Exactly solvable pieces for the spin-2 Heisenberg model on the triangle-decorated Union Jack lattice, J = (1, −1/4, 1/2, 1, 1/4)

Spins 2 sit on the infinite Union Jack lattice with an extra site joined to both ends of every bond. Its 2D cell has eight sites (A, B, C1, C2, D1 to D4), and A(1,0) is A shifted by (1,0) cells. Each cell's 18 bonds form five symmetry classes:
class 1, J₁ = 1: A–A(1,0), A–A(0,1) (original bonds, making a connected net)
class 2, J₂ = −1/4: A–C1, A–C1(−1,0), A–C2, A–C2(0,1) (making a connected net)
class 3, J₃ = 1/2: A–B, A–B(−1,0), A–B(0,1), A–B(−1,1) (original bonds, making a connected net)
class 4, J₄ = 1: A–D1, A–D2, A–D3, A–D4(−1,0) (making four-arm stars)
class 5, J₅ = 1/4: B–D1, B–D2(0,−1), B–D3(1,−1), B–D4 (making four-arm stars)
H = Σ J Sᵢ·Sⱼ counts each bond once, with ħ = 1. Bound the ground-state energy per site, e.

Decimal bounds are rounded outwards (lower ones down, upper ones up). Gaps and percentages come from the printed numbers.

Let cₖ be the mean of ⟨S·S⟩ over class k. The classes have 1/4, 1/2, 1/2, 1/2 and 1/2 bonds per site, so e = (1/4)c₁ − (1/8)c₂ + (1/4)c₃ + (1/2)c₄ + (1/8)c₅. An operator inequality on a small piece, averaged over its symmetry copies, constrains c₁, c₂, c₃, c₄ and c₅ in any state. Minimizing e under such constraints gives a lower bound. A piece's sites are numbered as listed, and a sum of spins shares its letter with its quantum number.

Single bonds allow −6 ≤ c₁, c₂, c₃, c₄, c₅ ≤ 4, so e ≥ −29/4, with the optimum c = (−6, 4, −6, −6, −6).

Stars.
(a) On the four-arm star {B, D1, D4, D2(0,−1), D3(1,−1)}, K = S₂+S₃+S₄+S₅ and T = S₁+K give S₁·K = (1/2)T(T+1) − (1/2)K(K+1) − 3, with minimum −18 at (K, T) = (8, 6) (next −16 at (7, 5), then −14 at (6, 4)). Its four bonds of class 5 give 4c₅ ≥ −18, which the last optimum's −24 violates.
(b) On the eight-arm star {A, B, D1, D2, D3, B(−1,0), B(0,1), D4(−1,0), B(−1,1)}, K = S₂+…+S₉ and T = S₁+K give S₁·K = (1/2)T(T+1) − (1/2)K(K+1) − 3, with minimum −34 at (K, T) = (16, 14) (next −32 at (15, 13), then −30 at (14, 12)). Its bonds 1–2, 1–6, 1–7, 1–9 (class 3) and 1–3, 1–4, 1–5, 1–8 (class 4) give 4c₃ + 4c₄ ≥ −34, which the last optimum's −48 violates.
(c) The eight-arm star {A, D1, D2, D3, A(1,0), A(−1,0), A(0,1), A(0,−1), D4(−1,0)} has the levels of (b). Its bonds 1–5, 1–6, 1–7, 1–8 (class 1) and 1–2, 1–3, 1–4, 1–9 (class 4) give 4c₁ + 4c₄ ≥ −34, which the last optimum's −48 violates.
By c₂ ≤ 4, (a), (b) and (c), e = (1/8)(−c₂) + (1/32)(4c₅) + (1/16)(4c₃ + 4c₄) + (1/16)(4c₁ + 4c₄) ≥ −1/2 − 9/16 − 17/8 − 17/8 = −85/16, now at c = (−4, 4, −4, −9/2, −9/2).

Simplices.
(d) On the triangle {A, B, A(0,−1)}, T = S₁+S₂+S₃ gives S₁·S₂ + S₁·S₃ + S₂·S₃ = (1/2)T(T+1) − 9, with minimum −9 at T = 0 (next −8 at 1, then −6 at 2). Its bonds 1–3 (class 1) and 1–2, 2–3 (class 3) give c₁ + 2c₃ ≥ −9, which the last optimum's −12 violates.
(e) The triangle {A, B, D1} has the levels of (d). Its bonds 1–2 (class 3), 1–3 (class 4) and 2–3 (class 5) give c₃ + c₄ + c₅ ≥ −9, which the last optimum's −13 violates.
The new optimum also rests on a piece of an earlier kind.
(f) The four-arm star {A, D1, D2, D3, D4(−1,0)} has the levels of (a). Its four bonds of class 4 give 4c₄ ≥ −18, which the last optimum's −18 just meets.
By c₂ ≤ 4, (f), (c), (d) and (e), e = (1/8)(−c₂) + (3/64)(4c₄) + (3/64)(4c₁ + 4c₄) + (1/16)(c₁ + 2c₃) + (1/8)(c₃ + c₄ + c₅) ≥ −1/2 − 27/32 − 51/32 − 9/16 − 9/8 = −37/8, now at c = (−4, 4, −5/2, −9/2, −2).

Complete multipartite pieces gain nothing, as c = (−4, 4, −5/2, −9/2, −2) still satisfies all 8 inequalities kept for these pieces, which aren't listed here.

Pieces with weighted inner bonds.
(g) On the triangle {C1, A, A(1,0)}, K = S₂+S₃ and T = S₁+K give −S₁·K + S₂·S₃ = −(1/2)T(T+1) + K(K+1) − 3, with minimum −7 at (K, T) = (1, 3) and (2, 4) (next −6 at (0, 2) and (3, 5), then −4 at (1, 2) and (4, 6)). Its bonds 2–3 (class 1) and 1–2, 1–3 (class 2), counted with their weights, give c₁ − 2c₂ ≥ −7, which the last optimum's −12 violates.
(h) On the four-triangle windmill {A, B, D1, D2, B(0,1), D3, B(−1,1), B(−1,0), D4(−1,0)}, K = S₂+S₃, L = S₄+S₅, M = S₆+S₇, N = S₈+S₉, P = K+L+M+N and T = S₁+P give 3S₁·P + 2S₈·S₉ + 2S₆·S₇ + 2S₄·S₅ + 2S₂·S₃ = (3/2)T(T+1) − (3/2)P(P+1) + N(N+1) + M(M+1) + L(L+1) + K(K+1) − 57, with minimum −78 at (K, L, M, N, P, T) = (2, 2, 2, 2, 8, 6), (2, 2, 2, 3, 9, 7), (2, 2, 3, 3, 10, 8), (2, 3, 3, 3, 11, 9) and (3, 3, 3, 3, 12, 10) (next −76), up to swapping like groups of sites. Its four class-3, four class-4 and four class-5 bonds, counted with their weights, give 12c₃ + 12c₄ + 8c₅ ≥ −78, which the last optimum's −100 violates.
(i) The four-triangle windmill {A, B, A(1,0), A(−1,0), B(−1,1), A(0,1), B(0,1), A(0,−1), B(−1,0)} has the levels of (h). Its four class-1 and eight class-3 bonds, counted with their weights, give 12c₁ + 20c₃ ≥ −78, which the last optimum's −98 violates.
By (f), (c), (g), (h) and (i), e = (13/320)(4c₄) + (3/80)(4c₁ + 4c₄) + (1/16)(c₁ − 2c₂) + (1/64)(12c₃ + 12c₄ + 8c₅) + (1/320)(12c₁ + 20c₃) ≥ −117/160 − 51/40 − 7/16 − 39/32 − 39/160 = −125/32, now at c = (−4, 3/2, −3/2, −9/2, −3/4).

Trial states give upper bounds.
Point the spins in a plane, with A at 0°, B at 75°, C1 at 75°, C2 at 75°, D1 at 195°, D2 at 165°, D3 at 195°, D4 at 330°, and turn them by 165° and 195° per cell along the two axes. Then c₁ = 4cos 165°, c₂ = 2cos 75° + 2cos 90°, c₃ = cos 75° + 2cos 90° + cos 105°, c₄ = 4cos 165° and c₅ = cos 90° + 2cos 105° + cos 120°, so e ≤ −3.0896.
Put D1, D2 and D3 down and A, B, C1, C2 and D4 up, reversing with each step along the first or second axis. Then 2 of 2, 2 of 4, 2 of 4, 4 of 4 and 2 of 4 bonds are antiparallel, so c = (−4, 0, 0, −4, 0) and e ≤ −3.
On each antiparallel bond of class 1, 3, 4 or 5, with i up and j down, now apply exp(−2iθ SˣᵢSʸⱼ), and write s = sin θ, u = cos θ. These gates commute, and a partner of spin S shortens a site's mean spin by u^(2S). Summing 2S over a site's partners gives m = 40 (A), 16 (B), 0 (C1, C2), 8 (D1, D3) and 4 (D2, D4). With g = uᵐ⁻¹, a gated bond's ⟨S·S⟩ is multiplied by gᵢgⱼ + s(gᵢ + gⱼ), and any other's by u^(2S) for each partner that its ends don't share:
  c₁ = −4u⁷⁸ − 8su³⁹
  c₂ = 0
  c₃ = 2u³² − 2u⁵⁴ − 2su¹⁵ − 2su³⁹
  c₄ = −2u⁴² − 2u⁴⁶ − 2su³ − 2su⁷ − 4su³⁹
  c₅ = 2u¹² − 2u²² − 2su⁷ − 2su¹⁵
At s = 0.04, c ≈ (−4.0680, 0, −0.1225, −4.1760, −0.1428) and e ≤ −3.1534.
Or isolate the four-arm star {A, D1, D2, D3, D4(−1,0)}, repeated in every cell, and leave the other three spins unpolarized. Rotation-averaged ground states make all other bonds vanish. On {A, D1, D2, D3, D4(−1,0)}, the levels are those of (a). So e ≤ (−18)/8 = −9/4 = −2.25.

Each row keeps the pieces above it, except in the last column. Gaps run from the exact fractions above to the −3.1534 of the gated state, relative to its magnitude.
pieces added | inequalities kept for these pieces (the strongest for each left side) | e ≥ | gap | e ≥ from these and single bonds
single bonds | 10 | −7.2500 | 130% | −7.2500
stars | 22 | −5.3125 | 68% | −5.3125
simplices | 3 | −4.6250 | 47% | −5.5625
complete multipartite pieces | 8 | −4.6250 | 47% | −6.2500
pieces with weighted inner bonds | 211 | −3.9063 | 24% | −4.4219
The last column also rests on:
  2c₁ + 2c₃ + c₄ + c₅ ≥ −28, from equal weights on the complete bipartite graph of 2 + 3 sites {A, B, D1, A(1,0), A(0,−1)}
  c₃ + 3c₄ + c₅ ≥ −18, from weights 3 (2–3) and 1 (1–2, 1–3) on the triangle {B, A, D1}
  12c₁ + 8c₃ ≥ −63, from weights 3 (2–4, 2–5, 3–4, 3–5) and 2 (1–2, 1–3, 1–4, 1–5) on the square pyramid {B, A, A(1,−1), A(1,0), A(0,−1)}
  for simplices, e = (3/16)c₁ + (1/8)(−c₂) + (3/8)c₄ + (1/16)(c₁ + 2c₃) + (1/8)(c₃ + c₄ + c₅) ≥ −9/8 − 1/2 − 9/4 − 9/16 − 9/8 = −89/16
  for complete multipartite pieces, e = (1/8)(−c₂) + (3/8)c₄ + (1/8)(2c₁ + 2c₃ + c₄ + c₅) ≥ −1/2 − 9/4 − 7/2 = −25/4
  for pieces with weighted inner bonds, e = (1/8)c₄ + (1/16)(c₁ − 2c₂) + (1/8)(c₃ + 3c₄ + c₅) + (1/64)(12c₁ + 8c₃) ≥ −3/4 − 7/16 − 9/4 − 63/64 = −283/64
Of the inequalities kept in all rows together, 232 aren't printed above, as no bound in the table needs them.

So −3.9063 ≤ e ≤ −3.1534. The gated state leaves slack 1.2960 in (f), 1.0240 in (c), 2.9320 in (g), 25.2756 in (h) and 26.7340 in (i). Multiplied by 13/320, 3/80, 1/16, 1/64 and 1/320, that is 7.0%, 5.1%, 24.3%, 52.5% and 11.1% of the gap of 0.7529. With e ≤ −3.1534, single bonds and the lettered inequalities force c₁ ≤ 0.849; −4.523 ≤ c₂ ≤ 3.925; −4.228 ≤ c₃ ≤ 3.387; −4.500 ≤ c₄ ≤ −1.906; c₅ ≥ −4.500.

Varying J₂ alone also uses:
  c₁ − 4c₂ ≥ −12, from weights 1 (2–3) and −2 (1–2, 1–3) on the triangle {C1, A, A(1,0)}
  2c₁ − 6c₂ ≥ −18, from weights 2 (2–3) and −3 (1–2, 1–3) on the triangle {C1, A, A(1,0)}
  8c₃ + 8c₄ + 4c₅ ≥ −52, from weights 2 (1–2, 1–3, 1–4, 1–5, 1–6, 1–7, 1–8, 1–9) and 1 (2–3, 4–5, 6–7, 8–9) on the four-triangle windmill {A, B, D1, D2, B(0,1), D3, B(−1,1), B(−1,0), D4(−1,0)}
The bound is then a broken line:
J₂ | optimal c | e ≥
−2 to −3/2 | (0, 3, −2, −9/2, 0) | −11/4 + (3/2)J₂
−3/2 to −1 | (−3, 2, −2, −9/2, 0) | −7/2 + J₂
−1 to −17/20 | (−19/6, 23/12, −2, −9/2, 0) | −85/24 + (23/24)J₂
−17/20 to 0 | (−4, 3/2, −3/2, −9/2, −3/4) | −119/32 + (3/4)J₂